Which orbitals give the best lower bound from a few operators: the π electrons of 1,2,4-triazole with its C3–H7 bond stretched to 1.65 Å

1,2,4-triazole (C₂H₃N₃, SMILES c1nc[nH]n1, with its heavy atoms numbered from the left), with its C3–H7 bond stretched from 1.07 to 1.65 Å. Bond lengths in Å: C1–N2, C3–N4 1.35; N2–C3, C1–N5 1.31. We keep 6 electrons in 5 atom-centred combinations of RHF/6-31G orbitals, and freeze the other 30. They are 1 = p(C1), 2 = p(N2), 3 = p(C3), 4 = p(N4), 5 = p(N5).

Let a_p and b_p remove an up and a down electron from orbital p, and E_pq = a_p†a_q + b_p†b_q. Then H = Σ h_pq E_pq + ½ Σ (pq|rs) (E_pq E_rs − δ_qr E_ps) is defined by these rounded integrals, with h_pq = h_qp and (pq|rs) = (qp|rs) = (rs|pq). Any others are set to zero. That can drop small repulsion integrals, apart from their mean field, which we add to h. With that and the rounding, this H is only a model of the active space. Energies are in millihartree.
h11 = −1823, h22 = −1897, h33 = −1860, h44 = −2191, h55 = −2007, h12 = −128, h13 = −14, h14 = −18, h15 = −136, h23 = −137, h24 = −8, h25 = 1, h34 = −126, h35 = −12, h45 = −116
(11|11) = 626, (11|22) = 336, (11|33) = 230, (11|44) = 233, (11|55) = 344, (22|22) = 740, (22|33) = 344, (22|44) = 227, (22|55) = 222, (33|33) = 632, (33|44) = 336, (33|55) = 224, (44|44) = 722, (44|55) = 345, (55|55) = 736
(12|12) = 4, (15|15) = 5, (23|23) = 5, (34|34) = 4, (45|45) = 3
(11|12) = −7, (11|14) = 3, (11|15) = −9, (11|24) = 2, (11|25) = 2, (11|35) = 2, (11|45) = −2, (22|12) = −11, (22|13) = 4, (22|14) = 2, (22|15) = −5, (22|23) = −13, (22|24) = 7, (22|25) = 6, (22|34) = −4, (33|14) = 2, (33|23) = −8, (33|24) = 2, (33|34) = −6, (33|35) = 4, (33|45) = −2, (44|14) = 4, (44|15) = −2, (44|23) = −4, (44|24) = 7, (44|34) = −9, (44|35) = 4, (44|45) = −9, (55|12) = −5, (55|14) = 4, (55|15) = −13, (55|24) = 2, (55|25) = 6, (55|34) = −2, (55|35) = 6, (55|45) = −9

E₀ is the lowest energy of this finite-basis H for 6 electrons with total spin 0. ⟨H⟩ is linear in the moments γ_pq = ⟨E_pq⟩ and Γ(pq|rs) = ⟨E_pq E_rs⟩ − δ_qr γ_ps, the spin-free one- and two-electron reduced density matrices (RDMs). As H is real, we can take the state to be real, with γ_pq = γ_qp and Γ(pq|rs) = Γ(rs|pq) = Γ(qp|sr). Minimizing ⟨H⟩ over all values of the moments that meet a chosen set of necessary conditions is a semidefinite program, and gives a lower bound (the variational 2-RDM method, or bootstrap).

Our operators are the excitations E_pq, the triplet excitations M_pq = √6 b_p†a_q, the singlet pairs S_pq = b_q a_p + b_p a_q, the triplet pairs T_pq = √6 a_q a_p, the hole pairs S† and T†, and c_p = √2 a_p and c†. The square roots only clear fractions. Averaging a state over all directions of its spin leaves γ and Γ unchanged, so we always do so, for trial states too. Then γ and Γ determine the averages of our operators' products. Normal ordering gives
⟨E_pq†E_rs⟩ = δ_pr γ_qs + Γ(qp|rs)
⟨T_pq†T_rs⟩ = Γ(pr|qs) − Γ(ps|qr)
For holes, add 2δ_pq w_rs + 2δ_rs w_pq − δ_ps w_rq − δ_rq w_ps to each Γ(pq|rs), where w = δ − γ.

The N-representability conditions that we impose are:
- Sum rules, two for the number of electrons and one for the total spin: Σ γ_pp = 6, Σ_r Γ(pq|rr) = 5γ_pq and Σ_r Γ(pr|rq) = −γ_pq.
- Box bounds: 0 ≤ γ_pp ≤ 2, 0 ≤ Γ(pp|qq) ≤ 4, and any other γ is within ±1 and Γ within ±2.
- ⟨A†A⟩ ≥ 0 for each single operator A above.
- The square O†O has ⟨O†O⟩ ≥ 0 for every real combination O of the operators in a chosen basis, so that their moment matrix ⟨A†B⟩ is positive semidefinite. It has a block for each type of operator, and the constant 1 counts as type E. Complete blocks give the P (S, T), Q (S†, T†) and G (E, M) conditions.

This H is small enough to diagonalize, so we do that first. To make a trial state, we take the main kets of the exact lowest state, and optimize and round their amplitudes. This trial state, which we don't normalize, gives an upper bound. In its kets, pq creates the singlet pair a_p†b_q† + a_q†b_p†, and pp creates a_p†b_p†.
ψ = 50|15 22 44⟩ + 47|15 23 44⟩ + 42|22 44 55⟩ + 35|11 23 44⟩ + 35|23 44 55⟩ + 34|22 34 55⟩ + 26|15 33 44⟩ + 25|11 22 44⟩ − 24|11 25 44⟩ − 24|11 35 44⟩ + 24|12 44 55⟩ + 24|15 22 34⟩ − 24|22 35 44⟩ + 23|12 34 55⟩ − 23|24 33 55⟩ + 21|11 33 44⟩ + 21|11 33 45⟩ − 20|12 35 44⟩ − 20|15 24 33⟩ − 19|14 33 55⟩ − 17|14 23 55⟩ + 16|12 33 55⟩ − 16|14 22 55⟩ + 15|11 23 45⟩ − 14|11 25 34⟩ + 14|12 33 45⟩ − 14|13 22 44⟩ + 14|13 44 55⟩ + 13|11 34 55⟩ + 13|33 44 55⟩ − 12|11 24 33⟩ + 12|22 33 55⟩ + 12|25 33 44⟩ + 11|12 33 44⟩ + 10|11 22 34⟩ + 9|11 22 45⟩ + 9|11 33 55⟩ + 9|22 33 45⟩ − 8|11 25 33⟩ + 7|11 44 55⟩ − 7|13 22 45⟩ − 7|13 22 55⟩ + 7|15 22 33⟩ + 6|11 23 55⟩ + 6|11 24 55⟩
Its energy is U ≈ −7873.084, and its correlation energy, counted from the determinant of its most occupied natural orbitals, is 58. The orbitals hold 1.02, 1.18, 0.99, 1.59 and 1.21 electrons, each rounded separately. By the gap we mean U minus the lower bound, and by a gain or loss a rise or fall of the lower bound. We also solve with complete blocks beforehand, and use that bound and E₀ to judge our progress and decide when to stop.

We start with these operators in the basis:
Complete blocks: M, S†, T
The bound is then −7956.8.

A complete block is the same condition in any orbitals, but a few operators are not, and nor are the box bounds. We add up to 18 operators in these orbitals, and then start again in localized orbitals that span the same space. To set that budget, we made a first run in each set of orbitals, not shown here. Each could go past 16 operators while its gap was still large, but had to stop once it had 28 or more. They added 18 and 24 respectively. We took the smallest number, but at least 16. At each step we look for single operators or small groups that would rule out the current minimizer, and shortlist them, mainly by cheap estimates that use ψ. We try each candidate by solving again, and keep the one that raises the bound most per operator. Those that we show or work through are picked afterwards: the winner, and a sample that favours large gains and violations. Choices are made before rounding, and ties or very near ties are broken arbitrarily. Gains, losses and computed bounds follow from the rounded gaps, so a very small gain or loss shows as zero. Moments, matrix entries, weights and other diagnostics are each rounded from unrounded values, so they can disagree in the last digits, or show as zero when small. Numbers are computed in floating point unless they are called proved. Proved bounds are rounded outwards, and the windows between them come from the printed numbers, as do percentages. By the minimizer we mean the optimal moments, taken near their analytic centre if they aren't unique.

The dual solution is a certificate: it writes ⟨H⟩ as the bound plus nonnegative terms, such as weighted squares. A term's slack is its value in ψ, so the slacks add up to the gap and show where the bound, or ψ, falls short. In a tight certificate, an operator's square can therefore have a large weight only if the operator nearly annihilates ψ. A certificate's split into squares isn't unique, so squares that we quote in different places can come from different splits. If a square averages to −v at the minimizer, forcing it up to zero should raise the bound by about kv²/2, where k is its stiffness. A new operator often gains more than that, since it allows other squares too. One extra solve gives the stiffness of every square: 1/k = gᵀ(∇²Φ)⁻¹g, where g is the gradient of that average with respect to the independent moments, and Φ = −μ Σ log det is the interior-point solver's barrier, summed over the blocks and scalar inequalities, at the central path's point with μ = gap/200.

Step 1. The gap is 83.7. We try 24 candidates, and show 9.
Terms with most slack, taking at most one from each block: the square of M25 + 0.89 M31 + 0.64 M53 + 0.62 M42 + … with weight 12 has 13; the square of T45† with weight 47 has 8.
(a) The minimizer has γ33 = 1.04 (0.99 in ψ) and Γ(23|32) = 0.23 (0.10 in ψ; coefficient 5 in ⟨H⟩, counting every term with this moment). For A = T23† and B = T13†,
⟨A†A⟩ = 6 − 3γ22 − 3γ33 + Γ(22|33) − Γ(23|32) = 0
⟨A†B⟩ = −3γ12 + Γ(12|33) − Γ(13|32) = −0.64, ⟨B†B⟩ = 6 − 3γ11 − 3γ33 + Γ(11|33) − Γ(13|31) = 2.11
So O = A + 0.3B has ⟨O†O⟩ = −0.19, against 0.066 in ψ.
Adding T13† and T23† would give the enlarged matrix the lowest eigenvalue −0.18, whose eigenvector's square has stiffness 420, which suggests a gain of 6.8. They gain 5.7.
(b) The minimizer has Γ(12|21) = 0.12 (−0.19 in ψ; coefficient 4 in ⟨H⟩) and Γ(11|22) = 0.88 (1.07 in ψ). For A = T12† and B = T23†,
⟨A†A⟩ = 6 − 3γ11 − 3γ22 + Γ(11|22) − Γ(12|21) = 0
⟨A†B⟩ = 3γ13 + Γ(12|23) − Γ(13|22) = 0.24, ⟨B†B⟩ = 6 − 3γ22 − 3γ33 + Γ(22|33) − Γ(23|32) = 0
So O = A − B has ⟨O†O⟩ = −0.48, against 0.10 in ψ.
Adding T12† and T23† would give eigenvalue −0.24 and stiffness 340, so we expect 10. They gain 9.5.
(c) The minimizer has Γ(22|55) = 1.73 (1.44 in ψ), γ22 = 1.18, γ44 = 1.53, γ55 = 1.17, Γ(22|22) = 0.47, Γ(22|44) = 1.92, Γ(44|44) = 1.09, Γ(44|55) = 1.56 and Γ(55|55) = 0.44. For O = E22 − 0.7 E55 − 0.3 E44,
⟨O†O⟩ = [γ22 + Γ(22|22)] + 0.49[γ55 + Γ(55|55)] + 0.09[γ44 + Γ(44|44)] − 1.4Γ(22|55) − 0.6Γ(22|44) + 0.42Γ(44|55) = 1.65 + 0.79 + 0.24 − 2.42 − 1.15 + 0.66 = −0.23, against 0.52 in ψ.
Adding E22, E44 and E55 would give eigenvalue −0.16 and stiffness 520, so we expect 6.7. They gain 6.2.
Gains from other candidates: E13 and E14 → 3.1; T12† and T45† → 4.7; T13† and T45† → 3.6; T15† and T23† → 5.1; T15† and T45† → 1.7; T23† and T45† → 4.6.
We keep T12† and T23†. To see why T23† and T12† go together, note that T23†|11 25 44⟩ = −T12†|15 23 44⟩. These kets have amplitudes −24 and 47 in ψ, so they cancel in T23† − 0.51 T12†. Its square averages to 0.060 in ψ, against 0.35 for T23† alone. The new certificate has T12† in the square of T23† − 0.86 T12†, with weight 35.

Step 2. The gap is 74.2. We try 22 candidates, and show 10.
(a) The minimizer has γ33 = 1.06 (0.99 in ψ) and Γ(23|32) = 0.18 (0.10 in ψ; coefficient 5 in ⟨H⟩). For A = T23† and B = T13†,
⟨A†A⟩ = 6 − 3γ22 − 3γ33 + Γ(22|33) − Γ(23|32) = 0.10
⟨A†B⟩ = −3γ12 + Γ(12|33) − Γ(13|32) = −0.58, ⟨B†B⟩ = 6 − 3γ11 − 3γ33 + Γ(11|33) − Γ(13|31) = 1.90
So O = A + 0.3B has ⟨O†O⟩ = −0.077, against 0.066 in ψ.
Adding T13† would give eigenvalue −0.12 and stiffness 200, so we expect 1.4. It gains 1.7.
(b) The minimizer has Γ(12|21) = 0.07 (−0.19 in ψ; coefficient 4 in ⟨H⟩) and Γ(11|22) = 0.91 (1.07 in ψ). For A = T12† and B = T24†,
⟨A†A⟩ = 6 − 3γ11 − 3γ22 + Γ(11|22) − Γ(12|21) = 0.14
⟨A†B⟩ = 3γ14 + Γ(12|24) − Γ(14|22) = −0.41, ⟨B†B⟩ = 6 − 3γ22 − 3γ44 + Γ(22|44) − Γ(24|42) = 0.63
So O = A + 0.6B has ⟨O†O⟩ = −0.13, against 0.21 in ψ.
Adding T24† would give eigenvalue −0.11 and stiffness 180, so we expect 1.1. It gains 1.4.
(c) The minimizer has γ11 = 1.07 (1.02 in ψ) and γ33 = 1.06 (0.99 in ψ). For A = T15† and B = T23†,
⟨A†A⟩ = 6 − 3γ11 − 3γ55 + Γ(11|55) − Γ(15|51) = 0
⟨A†B⟩ = Γ(12|53) − Γ(13|52) = −0.16, ⟨B†B⟩ = 6 − 3γ22 − 3γ33 + Γ(22|33) − Γ(23|32) = 0.10
So O = A + 0.7B has ⟨O†O⟩ = −0.18, against 0.075 in ψ.
Adding T15† would give eigenvalue −0.14 and stiffness 430, so we expect 4.2. It gains 4.2.
Gains from other candidates: E12, E22 and E55 → 1.8; E13 and E14 → 0.5; E22, E33 and E55 → 2.9; T14† → 0.2; T25† → 0.6; T34† → 1.6; T45† → 3.4.
We keep T15†, which puts a triplet pair into p(C1) and p(N5).

Step 3. The gap is 70.0. We try 22 candidates, and show 11.
(a) The minimizer has Γ(12|21) = 0.05 (−0.19 in ψ; coefficient 4 in ⟨H⟩) and Γ(11|22) = 0.89 (1.07 in ψ). For A = T12† and B = T24†,
⟨A†A⟩ = 6 − 3γ11 − 3γ22 + Γ(11|22) − Γ(12|21) = 0.16
⟨A†B⟩ = 3γ14 + Γ(12|24) − Γ(14|22) = −0.44, ⟨B†B⟩ = 6 − 3γ22 − 3γ44 + Γ(22|44) − Γ(24|42) = 0.69
So O = A + 0.6B has ⟨O†O⟩ = −0.12, against 0.21 in ψ.
Adding T24† would give eigenvalue −0.11 and stiffness 170, so we expect 1.0. It gains 1.2.
(b) The minimizer has Γ(12|21) = 0.05 (−0.19 in ψ; coefficient 4 in ⟨H⟩) and Γ(11|22) = 0.89 (1.07 in ψ). For A = T12† and B = T13†,
⟨A†A⟩ = 6 − 3γ11 − 3γ22 + Γ(11|22) − Γ(12|21) = 0.16
⟨A†B⟩ = −3γ23 + Γ(11|23) − Γ(12|31) = −0.66, ⟨B†B⟩ = 6 − 3γ11 − 3γ33 + Γ(11|33) − Γ(13|31) = 1.90
So O = A + 0.3B has ⟨O†O⟩ = −0.065, against 0.23 in ψ.
Adding T13† would give eigenvalue −0.11 and stiffness 190, so we expect 1.1. It gains 1.3.
(c) The minimizer has Γ(44|55) = 1.58 (1.82 in ψ) and Γ(45|54) = −0.58 (−0.76 in ψ; coefficient 3 in ⟨H⟩). For A = T45† and B = T12†,
⟨A†A⟩ = 6 − 3γ44 − 3γ55 + Γ(44|55) − Γ(45|54) = 0
⟨A†B⟩ = Γ(14|25) − Γ(15|24) = 0.16, ⟨B†B⟩ = 6 − 3γ11 − 3γ22 + Γ(11|22) − Γ(12|21) = 0.16
So O = A − 0.6B has ⟨O†O⟩ = −0.13, against 0.095 in ψ.
Adding T45† would give eigenvalue −0.11 and stiffness 400, so we expect 2.4. It gains 3.7.
Gains from other candidates: E13, E14 and E23 → 0.6; E22, E23 and E55 → 2.7; E22 and E55 → 0.2; S22, S23 and S33 → 0.3; T14† → 0.8; T14† and T25† → 2.2; T34† → 1.9; T35† → 0.5.
We keep T45†, which puts a triplet pair into p(N4) and p(N5). The new certificate has T45† in the square of T45† − 0.26 T12† + 0.17 T15† − 0.12 T23†, with weight 52.

In tables, O combines the new operators, and perhaps some already in the basis, so that its square has a negative average at the minimizer.

Step 4, showing only what we keep:
step | gap | add | O | ⟨O†O⟩ | in ψ | gain
4 | 66.3 | T34† | T34† − 0.9 T45† | −0.19 | 0.015 | 3.2

Step 5. The gap is 63.1. We try 24 candidates, and show 4.
Slack in each block or other part of the certificate, leaving out any that rounds to zero: M 36, S† 10, T 9, T† 8.
The off-diagonal moments that lower the minimizer's energy most, relative to ψ, are γ14 = −0.18 (−0.24 in ψ; coefficient −36 in ⟨H⟩).
Gains from some candidates: E11, E15, E33 and E34 → 6.3; S11, S15, S45 and S55 → 2.8; T14† → 0.8; T25† → 0.5.
A larger group can help where its members can't. So when progress is slow, we may also add many of a block's operators at once, and repeatedly drop those that the certificate needs least. Of the groups along the way that are small enough for one step (never over 14) and keep over 15% of the gain that the pruning starts with, we take the one that gains most per operator. Blocks that are hardly violated or lack fewer than four operators are left out. A dash means that the operators added gain too little to be worth pruning, or that pruning left no such group.
block | lowest eigenvalue if complete | missing operators | gain from all | group left by pruning | its gain | per operator
E | −0.47 | 26 | 53.6 | 1, E11, E12, E15, E21, E22, E33, E51, E55 | 35.1 | 3.9
S | −0.21 | 15 | 14.3 | S11, S12, S15, S22, S23, S33, S34, S35, S45, S55 | 11.8 | 1.2
T† | −0.12 | 5 | 3.7 | – | – | –
We keep the constant, E11, E12, E15, E21, E22, E33, E51 and E55.

Steps 6 to 8, showing only what we keep:
step | gap | add | O | ⟨O†O⟩ | in ψ | gain
6 | 28.00 | E23, E32 | E22 + 0.8 E11 − 0.4 E15 − 0.3 E23 + 0.3 E32 − 1.7 | −0.049 | 0.044 | 6.87
7 | 21.13 | E34 | E22 + 0.8 E33 + 0.3 E12 − 0.3 E21 − 0.3 E34 − 1.8 | −0.020 | 0.023 | 2.78
8 | 18.35 | E43 | (no short one found with round coefficients and a sizeable violation) | – | – | 1.73

With 18 operators added, the bound is −7889.70 and the gap is 16.62.

The sum-of-squares certificate for the conditions that we chose, rounded to rational numbers and verified in exact arithmetic, proves E₀ ≥ −7889.70. These are some of its main squares:
weight | operator | slack
211 | E22 + 0.58 E11 + 0.49 E33 − 2.11 + … | 2.4
104 | E11 + 0.56 E55 − 0.54 E33 − 1.16 + … | 4.0
59 | M55 + 0.57 M33 + 0.56 M45 + 0.5 M22 + … | 0.4

With the trial state, we have proved −7889.70 ≤ E₀ ≤ −7873.08, a window of 16.62, or 29% of ψ's correlation energy. Our earlier diagonalization gave E₀ ≈ −7875.25, so the lower bound is off by 14.45 and the upper by 2.17.

Now take localized orbitals. In terms of the first set of orbitals χ, they are:
1 = π(C3–N4) ≈ −0.17χ1 − 0.12χ2 + 0.36χ3 + 0.89χ4 + 0.20χ5
2 = π(N2–C3) ≈ 0.34χ1 + 0.77χ2 + 0.53χ3 − 0.09χ5
3 = π(C1–N5) ≈ 0.60χ1 − 0.26χ3 + 0.05χ4 + 0.75χ5
4 = π*(N2–C3–N4) ≈ −0.07χ1 + 0.52χ2 − 0.72χ3 + 0.40χ4 − 0.22χ5
5 = π*(N2–C1–N5) ≈ −0.70χ1 + 0.35χ2 − 0.22χ4 + 0.58χ5
The integrals are rounded afresh, so E₀ may change a little:
h11 = −2228, h22 = −2052, h33 = −2054, h44 = −1731, h55 = −1711, h12 = −66, h13 = −106, h14 = −60, h15 = 30, h23 = −55, h24 = −8, h25 = −1, h34 = 11, h35 = −57, h45 = 57
(11|11) = 558, (11|22) = 278, (11|33) = 304, (11|44) = 382, (11|55) = 302, (22|22) = 482, (22|33) = 279, (22|44) = 425, (22|55) = 332, (33|33) = 476, (33|44) = 281, (33|55) = 453, (44|44) = 470, (44|55) = 303, (55|55) = 479
(12|12) = 16, (13|13) = 17, (14|14) = 76, (15|15) = 31, (23|23) = 22, (24|24) = 107, (25|25) = 51, (34|34) = 31, (35|35) = 128, (45|45) = 40
(11|12) = 12, (11|13) = 20, (11|14) = 102, (11|15) = −67, (11|23) = −19, (11|24) = −46, (11|25) = −2, (11|34) = 14, (11|35) = 35, (11|45) = −50, (22|13) = −21, (22|14) = −53, (22|15) = −4, (22|24) = 63, (22|25) = 66, (22|34) = 28, (22|35) = −41, (22|45) = 62, (33|12) = −14, (33|13) = 27, (33|14) = 7, (33|15) = 43, (33|23) = 17, (33|24) = 6, (33|25) = −50, (33|34) = −56, (33|35) = 53, (33|45) = −31, (44|12) = 25, (44|13) = −14, (44|14) = −28, (44|15) = −29, (44|23) = −28, (44|24) = −18, (44|25) = 51, (44|34) = 45, (44|45) = 20, (55|12) = −24, (55|13) = 12, (55|14) = 6, (55|15) = 40, (55|23) = 32, (55|24) = 40, (55|25) = −39, (55|34) = −47, (55|35) = 2, (55|45) = −4
(12|13) = −5, (12|14) = −13, (12|15) = −6, (12|23) = −13, (12|24) = −34, (12|25) = 2, (12|34) = 15, (12|35) = 5, (12|45) = −6, (13|14) = 17, (13|23) = −4, (13|24) = 5, (13|25) = −3, (13|34) = −15, (13|35) = 38, (13|45) = −15, (14|15) = −26, (14|23) = 7, (14|24) = 3, (14|25) = −15, (14|34) = −15, (14|35) = 11, (14|45) = −28, (15|23) = 11, (15|24) = 7, (15|25) = −18, (15|34) = −16, (15|45) = 4, (23|24) = 22, (23|25) = −15, (23|34) = −11, (23|35) = −33, (23|45) = 9, (24|25) = 32, (24|34) = −23, (24|35) = −11, (24|45) = 40, (25|34) = 18, (25|35) = 7, (25|45) = 26, (34|35) = −24, (34|45) = 11, (35|45) = −42

As before, we first diagonalize H, solve with complete blocks, and make a trial state:
ψ = 200|11 22 33⟩ − 31|11 22 55⟩ − 25|11 33 44⟩ − 13|22 33 44⟩ + 9|11 22 45⟩ − 9|11 23 44⟩ − 9|11 33 45⟩ − 8|11 33 55⟩ − 7|11 22 44⟩ − 7|11 25 34⟩ + 6|22 33 45⟩ + 5|11 44 55⟩ − 5|22 33 55⟩ − 4|12 33 55⟩ − 4|13 22 44⟩ + 4|14 25 33⟩ + 3|11 23 55⟩ − 3|13 22 55⟩ − 3|14 22 35⟩ − 2|11 24 33⟩ + 2|15 22 34⟩ + 2|22 44 55⟩ + 2|33 44 55⟩ + |13 44 55⟩
Its energy is U ≈ −7877.232, and its correlation energy, counted from its first ket, is 59. The orbitals hold 1.98, 1.95, 1.93, 0.07 and 0.07 electrons.

With the same starting basis, the bound is −7983.1.

Step 1. The gap is 105.9. We try 22 candidates, and show 8.
Terms with most slack: the square of T45 + 0.3 T25 − 0.26 T23 + 0.2 T13 + … with weight 40 has 25; the square of S22† + 0.68 S33† − 0.4 S14† + 0.4 S11† + … with weight 52 has 17.
(a) The minimizer has γ44 = 0.35 (0.07 in ψ) and Γ(11|22) = 3.33 (3.86 in ψ). For A = T14† and B = T12†,
⟨A†A⟩ = 6 − 3γ11 − 3γ44 + Γ(11|44) − Γ(14|41) = 0
⟨A†B⟩ = −3γ24 + Γ(11|24) − Γ(12|41) = 0.34, ⟨B†B⟩ = 6 − 3γ11 − 3γ22 + Γ(11|22) − Γ(12|21) = 0.16
So O = A − 0.8B has ⟨O†O⟩ = −0.44, against 0.014 in ψ.
Adding T12† and T14† would give eigenvalue −0.27 and stiffness 85, so we expect 3.1. They gain 5.9.
(b) The minimizer has Γ(14|35) = −0.50 (−0.08 in ψ; coefficient 22 in ⟨H⟩), Γ(24|35) = 0.52 (0.07 in ψ; coefficient −22 in ⟨H⟩), Γ(14|42) = 0.09 (−0.01 in ψ; coefficient 6 in ⟨H⟩), γ33 = 1.71, γ44 = 0.35, Γ(14|41) = −0.15, Γ(24|42) = −0.10 and Γ(35|53) = −0.02. For O = E14 − 0.9 E24 + 0.5 E53,
⟨O†O⟩ = [γ44 + Γ(14|41)] + 0.81[γ44 + Γ(24|42)] + 0.25[γ33 + Γ(35|53)] − 1.8Γ(14|42) + Γ(14|35) − 0.9Γ(24|35) = 0.20 + 0.20 + 0.42 − 0.16 − 0.50 − 0.47 = −0.31, against 0.40 in ψ.
Adding E14, E24 and E53 would give eigenvalue −0.14 and stiffness 290, so we expect 2.8. They gain 3.8.
(c) The minimizer has γ44 = 0.35 (0.07 in ψ) and γ55 = 0.34 (0.07 in ψ). For A = T24† and B = T25†,
⟨A†A⟩ = 6 − 3γ22 − 3γ44 + Γ(22|44) − Γ(24|42) = 0
⟨A†B⟩ = −3γ45 + Γ(22|45) − Γ(24|52) = −0.40, ⟨B†B⟩ = 6 − 3γ22 − 3γ55 + Γ(22|55) − Γ(25|52) = 0.18
So O = A + 0.8B has ⟨O†O⟩ = −0.52, against 0.051 in ψ.
Adding T24† and T25† would give eigenvalue −0.31 and stiffness 160, so we expect 7.7. They gain 10.9.
Gains from other candidates: E14, E35 and E53 → 1.4; E23, E44 and E55 → 2.2; T12† and T24† → 4.3; T14† and T25† → 2.7; T25† and T35† → 9.8.
We keep T24† and T25†.

Step 2. The gap is 95.0. We try 22 candidates, and show 9.
(a) The minimizer has Γ(14|35) = −0.47 (−0.08 in ψ; coefficient 22 in ⟨H⟩), Γ(14|53) = −0.13 (0.02 in ψ; coefficient 22 in ⟨H⟩), Γ(14|41) = −0.16 (−0.05 in ψ; coefficient 76 in ⟨H⟩), γ33 = 1.75, γ44 = 0.34, γ55 = 0.33, Γ(35|35) = −0.41 and Γ(35|53) = −0.06. For O = E14 + 0.8 E35 + 0.4 E53,
⟨O†O⟩ = [γ44 + Γ(14|41)] + 0.64[γ55 + Γ(35|53)] + 0.16[γ33 + Γ(35|53)] + 1.6Γ(14|53) + 0.8Γ(14|35) + 0.64Γ(35|35) = 0.18 + 0.17 + 0.27 − 0.21 − 0.38 − 0.26 = −0.23, against 0.14 in ψ.
Adding E14, E35 and E53 would give eigenvalue −0.13 and stiffness 220, so we expect 1.9. They gain 1.9.
(b) The minimizer has γ55 = 0.33 (0.07 in ψ). For A = T35† and B = T25†,
⟨A†A⟩ = 6 − 3γ33 − 3γ55 + Γ(33|55) − Γ(35|53) = 0
⟨A†B⟩ = −3γ23 + Γ(23|55) − Γ(25|53) = −0.31, ⟨B†B⟩ = 6 − 3γ22 − 3γ55 + Γ(22|55) − Γ(25|52) = 0.27
So O = A + 0.7B has ⟨O†O⟩ = −0.30, against 0.049 in ψ.
Adding T35† would give eigenvalue −0.21 and stiffness 130, so we expect 2.9. It gains 5.5.
(c) The minimizer has γ44 = 0.34 (0.07 in ψ) and Γ(11|33) = 3.30 (3.83 in ψ). For A = T13† and B = T24†,
⟨A†A⟩ = 6 − 3γ11 − 3γ33 + Γ(11|33) − Γ(13|31) = 0.11
⟨A†B⟩ = Γ(12|34) − Γ(14|32) = −0.31, ⟨B†B⟩ = 6 − 3γ22 − 3γ44 + Γ(22|44) − Γ(24|42) = 0.09
So O = A + B has ⟨O†O⟩ = −0.42, against 0.037 in ψ.
Adding T13† would give eigenvalue −0.21 and stiffness 38, so we expect 0.8. It gains 1.2.
Gains from other candidates: E15, E42 and E43 → 1.8; T13†, T15† and T34† → 14.3; T13†, T15† and T45† → 10.2; T13† and T45† → 2.9; T14† → 5.1; T23† → 0.2.
We keep T35†, which puts a triplet pair into π(C1–N5) and π*(N2–C1–N5). Since T35† puts an electron into the nearly full π(C1–N5), it nearly annihilates ψ, and its square averages to only 0.039 there. The new certificate has T35† in the square of T35† + 0.46 T25† − 0.12 T24†, with weight 41, and its cross terms with T35† supply 37 of the coefficient 64 of Γ(23|55) in ⟨H⟩.

Step 3. The gap is 89.5. We try 22 candidates, and show 9.
(a) The minimizer has γ44 = 0.33 (0.07 in ψ). For A = T14† and B = T24†,
⟨A†A⟩ = 6 − 3γ11 − 3γ44 + Γ(11|44) − Γ(14|41) = 0
⟨A†B⟩ = −3γ12 + Γ(12|44) − Γ(14|42) = −0.29, ⟨B†B⟩ = 6 − 3γ22 − 3γ44 + Γ(22|44) − Γ(24|42) = 0.06
So O = A + 0.9B has ⟨O†O⟩ = −0.47, against 0.026 in ψ.
Adding T14† would give eigenvalue −0.27 and stiffness 100, so we expect 3.6. It gains 5.8.
(b) The minimizer has γ44 = 0.33 (0.07 in ψ) and γ55 = 0.32 (0.07 in ψ). For A = T12†, B = T24† and C = T35†,
⟨A†A⟩ = 6 − 3γ11 − 3γ22 + Γ(11|22) − Γ(12|21) = 0.22
⟨A†B⟩ = 3γ14 + Γ(12|24) − Γ(14|22) = −0.28, ⟨B†B⟩ = 6 − 3γ22 − 3γ44 + Γ(22|44) − Γ(24|42) = 0.06
⟨A†C⟩ = Γ(13|25) − Γ(15|23) = 0.25, ⟨B†C⟩ = Γ(23|45) − Γ(25|43) = 0.06, ⟨C†C⟩ = 6 − 3γ33 − 3γ55 + Γ(33|55) − Γ(35|53) = 0.06
So O = A + B − 0.9C has ⟨O†O⟩ = −0.79, against 0.073 in ψ.
Adding T12† would give eigenvalue −0.28 and stiffness 69, so we expect 2.7. It gains 5.9.
(c) The minimizer has γ55 = 0.32 (0.07 in ψ) and Γ(11|33) = 3.30 (3.83 in ψ). For A = T13†, B = T15† and C = T34†,
⟨A†A⟩ = 6 − 3γ11 − 3γ33 + Γ(11|33) − Γ(13|31) = 0.09
⟨A†B⟩ = −3γ35 + Γ(11|35) − Γ(13|51) = −0.33, ⟨B†B⟩ = 6 − 3γ11 − 3γ55 + Γ(11|55) − Γ(15|51) = 0.12
⟨A†C⟩ = 3γ14 + Γ(13|34) − Γ(14|33) = 0.25, ⟨B†C⟩ = Γ(13|54) − Γ(14|53) = 0.33, ⟨C†C⟩ = 6 − 3γ33 − 3γ44 + Γ(33|44) − Γ(34|43) = 0.32
So O = A + B − 0.7C has ⟨O†O⟩ = −1.1, against 0.15 in ψ.
Adding T13†, T15† and T34† would give eigenvalue −0.56 and stiffness 74, so we expect 12. They gain 16.4, and separately they gain 1.8, 2.7 and 1.7.
Gains from other candidates: E12 and E14 → 0.9; E14, E24 and E53 → 1.4; E14, E35 and E53 → 3.7; T13† and T15† → 10.0; T13†, T15† and T45† → 13.0; T23† → 0.1.
We keep T12†, which puts a triplet pair into π(C3–N4) and π(N2–C3). Since T12† puts an electron into the nearly full π(C3–N4), it nearly annihilates ψ, and its square averages to only 0.0029 there. The new certificate has T12† in the square of T24† − 0.51 T35† + 0.35 T12† + 0.25 T25†, with weight 42, and its cross terms with T12† supply −30 of the coefficient −106 of Γ(14|22) in ⟨H⟩.

Step 4. The gap is 83.6. We try 22 candidates, and show 6.
Slack by part: M 42, S† 20, T 19, T† 3.
Off the diagonal, the energy is lowered most by Γ(22|45) = −0.19 (−0.04 in ψ; coefficient 124 in ⟨H⟩), Γ(11|35) = −0.24 (0.00 in ψ; coefficient 70 in ⟨H⟩), Γ(35|35) = −0.42 (−0.30 in ψ; coefficient 128 in ⟨H⟩) and Γ(15|34) = 0.52 (0.07 in ψ; coefficient −32 in ⟨H⟩).
add | lowest eigenvector of the enlarged matrix | eigenvalue −v | eigenvector's square in ψ | k | kv²/2 | gain
E13, E15 | 0.7 E13 − 0.7 E15 | −0.059 | 0.013 | 380 | 0.7 | 1.1
E14, E35, E53 | 0.7 E14 + 0.6 E35 + 0.3 E53 | −0.16 | 0.092 | 290 | 3.7 | 4.2
T13†, T14†, T15† | 0.6 T15† − 0.6 T14† + 0.5 T13† + 0.3 T12† + … | −0.45 | 0.008 | 63 | 6.4 | 17.5
T13†, T15† | 0.7 T13† + 0.6 T15† + 0.4 T24† − 0.2 T25† + … | −0.34 | 0.032 | 72 | 4.2 | 9.1
T13†, T15†, T34† | 0.6 T15† + 0.6 T13† − 0.4 T34† − 0.3 T25† + … | −0.47 | 0.058 | 82 | 9.1 | 13.7
T14† | 0.8 T14† − 0.5 T12† + 0.3 T24† − 0.2 T25† + … | −0.28 | 0.017 | 93 | 3.6 | 7.7
We keep T14†, which puts a triplet pair into π(C3–N4) and π*(N2–C3–N4).

Step 5. The gap is 75.9. We try 22 candidates, and show 8.
Terms with most slack: the square of T45 − 0.19 T23 + 0.19 T13 − 0.14 T12 + … with weight 39 has 15; the square of M45 − 0.93 M54 − 0.83 M13 + 0.69 M35 + … with weight 15 has 11; the square of S22† − 0.74 S14† + 0.5 S11† + 0.4 S44† + … with weight 44 has 11.
add | eigenvector | −v | in ψ | k | kv²/2 | gain
E14, E35, E53 | 0.8 E14 + 0.6 E35 + 0.3 E53 | −0.17 | 0.079 | 340 | 4.9 | 6.4
E34, E51, E52 | 0.9 E34 + 0.3 E52 − 0.2 E51 | −0.10 | 0.17 | 330 | 1.7 | 2.5
T13† | 0.7 T13† − 0.5 T35† + 0.4 T24† − 0.3 T25† + … | −0.15 | 0.027 | 65 | 0.7 | 1.6
T13†, T15† | 0.7 T15† + 0.6 T13† − 0.4 T14† + 0.2 T24† + … | −0.37 | 0.015 | 90 | 6.2 | 9.8
T15† | 0.7 T15† − 0.5 T14† + 0.4 T35† + 0.3 T25† + … | −0.21 | 0.010 | 130 | 2.9 | 5.2
T13†, T15†, T34† | 0.7 T15† + 0.6 T13† − 0.4 T34† − 0.3 T14† + … | −0.46 | 0.040 | 89 | 9.4 | 15.6
T13†, T15†, T45† | 0.7 T13† + 0.6 T15† − 0.3 T14† + 0.2 T24† + … | −0.41 | 0.063 | 84 | 7.1 | 12.5
T23† | 0.6 T23† − 0.6 T25† + 0.5 T14† − 0.1 T12† + … | −0.15 | 0.045 | 130 | 1.5 | 3.2
We keep T15†, which puts a triplet pair into π(C3–N4) and π*(N2–C1–N5). The new certificate has T15† in the square of T14† − 0.65 T25† − 0.62 T15† − 0.58 T35† + …, with weight 26, and its cross terms with T15† supply −32 of the coefficient −100 of Γ(11|45) in ⟨H⟩.

Steps 6 and 7, showing only what we keep:
step | gap | add | O | ⟨O†O⟩ | in ψ | gain
6 | 70.7 | T13† | T13† + 0.9 T15† | −0.30 | 0.032 | 4.6
7 | 66.1 | T34† | T15† − 0.9 T34† − 0.6 T25† | −0.28 | 0.22 | 5.8

Step 8. The gap is 60.3. We try 16 candidates, and show 5.
Slack by part: M 34, S† 10, T 9, T† 7.
Off the diagonal, the energy is lowered most by Γ(35|35) = −0.42 (−0.30 in ψ; coefficient 128 in ⟨H⟩), Γ(25|34) = −0.52 (−0.13 in ψ; coefficient 36 in ⟨H⟩), Γ(24|24) = −0.36 (−0.24 in ψ; coefficient 107 in ⟨H⟩) and Γ(14|41) = −0.17 (−0.05 in ψ; coefficient 76 in ⟨H⟩).
Gains from some candidates: E24, E35, E42 and E53 → 9.3; E24, E35 and E53 → 3.2; S22, S33, S44 and S55 → 7.3; T23† → 1.4; T45† → 1.6.
We again try pruning whole blocks.
block | lowest eigenvalue if complete | missing operators | gain from all | group left by pruning | its gain | per operator
E | −0.43 | 26 | 53.0 | E15, E24, E35, E42, E43, E53 | 15.4 | 2.6
S | −0.28 | 15 | 16.9 | S22, S33, S44, S55 | 7.3 | 1.8
We keep E15, E24, E35, E42, E43 and E53.

Steps 9 to 11, showing only what we keep:
step | gap | add | O | ⟨O†O⟩ | in ψ | gain
9 | 44.9 | T23† | T23† − 0.8 T12† + 0.8 T14† + 0.7 T13† | −0.26 | 0.011 | 3.0
10 | 41.9 | E14 | E14 + 0.5 E35 + 0.3 E53 | −0.046 | 0.087 | 2.8
11 | 39.1 | E25, E41 | E25 − 0.6 E14 − 0.2 E41 + 0.2 E43 | −0.086 | 0.067 | 5.1

With 18 operators added, the bound is −7911.2 and the gap is 34.0.

The sum-of-squares certificate for the conditions that we chose, rounded to rational numbers and verified in exact arithmetic, proves E₀ ≥ −7911.3. These are some of its main squares:
weight | operator | slack
105 | S11† + 0.48 S14† + 0.37 S12† − 0.35 S15† + … | 0.5
44 | E15 + 0.93 E24 − 0.42 E35 − 0.33 E25 + … | 3.3
37 | E14 − 0.71 E25 + 0.69 E35 + 0.22 E53 + … | 2.2
Note that E35|11 22 55⟩ = E53|11 22 33⟩. These kets have amplitudes −31 and 200 in ψ, so they cancel in E35 + 0.15 E53. Its square averages to 0.010 in ψ, against 0.056 for E35 alone.

With the trial state, we have proved −7911.3 ≤ E₀ ≤ −7877.2, a window of 34.1, or 58% of ψ's correlation energy. Our earlier diagonalization gave E₀ ≈ −7877.9, so the lower bound is off by 33.4 and the upper by 0.7.

Each set of orbitals has its own trial state, and complete blocks would leave them gaps of 6.79 and 5.17. So to compare them, we give how far each gap is above that:
operators added, at most | atom-centred orbitals | localized orbitals
0 | 76.9 | 100.7
4 | 59.5 | 78.4
7 | 56.3 | 60.9
11 | 56.3 | 55.1
14 | 21.21 | 39.7
18 | 9.83 | 28.8